One proton and two neutrons in the 0d5/2 shell with pairing and a quadrupole force: bounds on the lowest I = 5/2, T = 1/2 level

One proton and two neutrons occupy one j = 5/2 orbit, a finite basis of 12 states, as in the simplest model of ¹⁹F on a ¹⁶O core. In MeV,
H = −2 n₀ − 0.66 n₁ − 0.1 n₂ + 0.41 n₃ + 0.5 n₄ − 0.36 n₅,
where n_J counts the pairs of angular momentum J = 0, …, 5 (isospin 1 for even J, 0 for odd). The pair energies are those of a quadrupole–quadrupole attraction, rounded, with a further 1 MeV of attraction for J = 0. Bound E, the lowest of the two levels with total spin I = 5/2 and isospin T = 1/2.

Bounds are rounded outwards (lower ones down, upper ones up). Gaps and percentages come from the printed numbers.

⟨H⟩ depends only on the mean n_J ≥ 0, so minimizing it under any conditions that every state obeys bounds E from below. There are 3·2/2 = 3 pairs, so E ≥ 3·(−2) = −6. Written as a sum over pairs, T² fixes Y = n₀ + n₂ + n₄ at T(T + 1)/2 + 3·3·1/8 = 3/2. Likewise I² fixes X = 2 n₁ + 6 n₂ + 12 n₃ + 20 n₄ + 30 n₅ at I(I + 1) + 3·1·j(j + 1) = 35/4 + 105/4 = 35. These sum rules give −3.65, at n₀ = 3/2, n₁ = 5/14 and n₅ = 8/7.

The square of the rank-k multipole operator (k = 2, …, 5) can't be negative. Recoupled into pairs, it is G_k = 3 + 2 Σ R_k(J) n_J ≥ 0, with R_k(J) = −6(−1)^J{5/2 5/2 J; 5/2 5/2 k} (a 6j symbol). The isovector one (k ≥ 1) is G′_k = 9 + 2 (Σ_(J even) − 3 Σ_(J odd)) R_k(J) n_J ≥ 0. The SO(5) quasi-spin Casimir gives n₀ = [(3 − v)(15 − v)/4 + t(t + 1) − 3/4]/6 at seniority v and reduced isospin t. State counting allows (v, t) = (1, 1/2) and (3, 1/2), with n₀ = 7/6 and 0, so n₀ ≤ 7/6.

Of these 10 inequalities the minimum violates one. Each step imposes the violated one that raises the bound most.
1. Imposing n₀ ≤ 7/6 gives E ≥ −3.04, at n₀ = 7/6, n₁ = 3/7, n₂ = 1/3 and n₅ = 15/14.
Now all 10 hold. The linear program's multipliers give a certificate, in which no term after the first is negative in this sector. Using Σ n_J = 3,
H = −3187/1050 + (337/350) n₃ + (9/20) n₄ + (257/140) (7/6 − n₀) + (181/350) (Y − 3/2) + (3/280) (X − 35) ≥ −3187/1050.
Leaving out one group at a time, the linear program falls to −3.65 without seniority, and can spare the G′_k, the even-rank G_k or the odd-rank G_k.

Trial states in this sector bound E from above. The one of seniority 1, with n_J ≈ 1.17, 0.21, 0.12, 0.50, 0.21, 0.79, gives E ≤ −2.45. One of greatest G₂, with n_J ≈ 0.98, 0.43, 0.50, 0.07, 0.02, 1.00, gives E ≤ −2.62. The best I = 5/2, T = 1/2 vector in 9 determinants (5 ms), with n_J ≈ 1.08, 0.36, 0.35, 0.18, 0.06, 0.96, gives E ≤ −2.68. The best vector's excess of 0.36 MeV over −3.04 comes from the certificate's terms (multiplier times value in the unrounded state), led by (337/350)·0.179 for n₃ (48%), (257/140)·0.0830 for (7/6 − n₀) (42%) and (9/20)·0.0629 for n₄ (8%). The other 2% is rounding.

For O of the form a†a†a† (T1) or a†a†a (T2), the three-body terms of O†O + OO† ≥ 0 cancel, which leaves 25 matrix conditions on the n_J, of size ≤ 6. Step 1 satisfies them all, so they gain nothing.
conditions | E ≥ | gap | time
sum rules | −3.65 | 36% | <1 ms
linear program | −3.04 | 14% | <1 ms
+ T1 | −3.04 | 14% | 20 ms
+ T2 | −3.04 | 14% | 40 ms
Gaps to the upper bound are shares of the 2.66 MeV of binding below −0.02, the mean energy of all T = 1/2 states. So −3.04 ≤ E ≤ −2.68 MeV.

Adding ⟨H⟩ ≤ −2.68 and extremizing each n_J encloses its mean in the true lowest state.
J | linear program | + T1, T2
0 | 0.97 to 1.17 | 0.97 to 1.17
1 | 0.19 to 0.66 | 0.19 to 0.58
2 | 0.00 to 0.53 | 0.02 to 0.53
3 | 0.00 to 0.37 | 0.00 to 0.37
4 | 0.00 to 0.43 | 0.00 to 0.31
5 | 0.82 to 1.08 | 0.83 to 1.08
An average state of this isospin has n₀ = 0.1, so the lowest one has at least 9.7 times as many J = 0 pairs.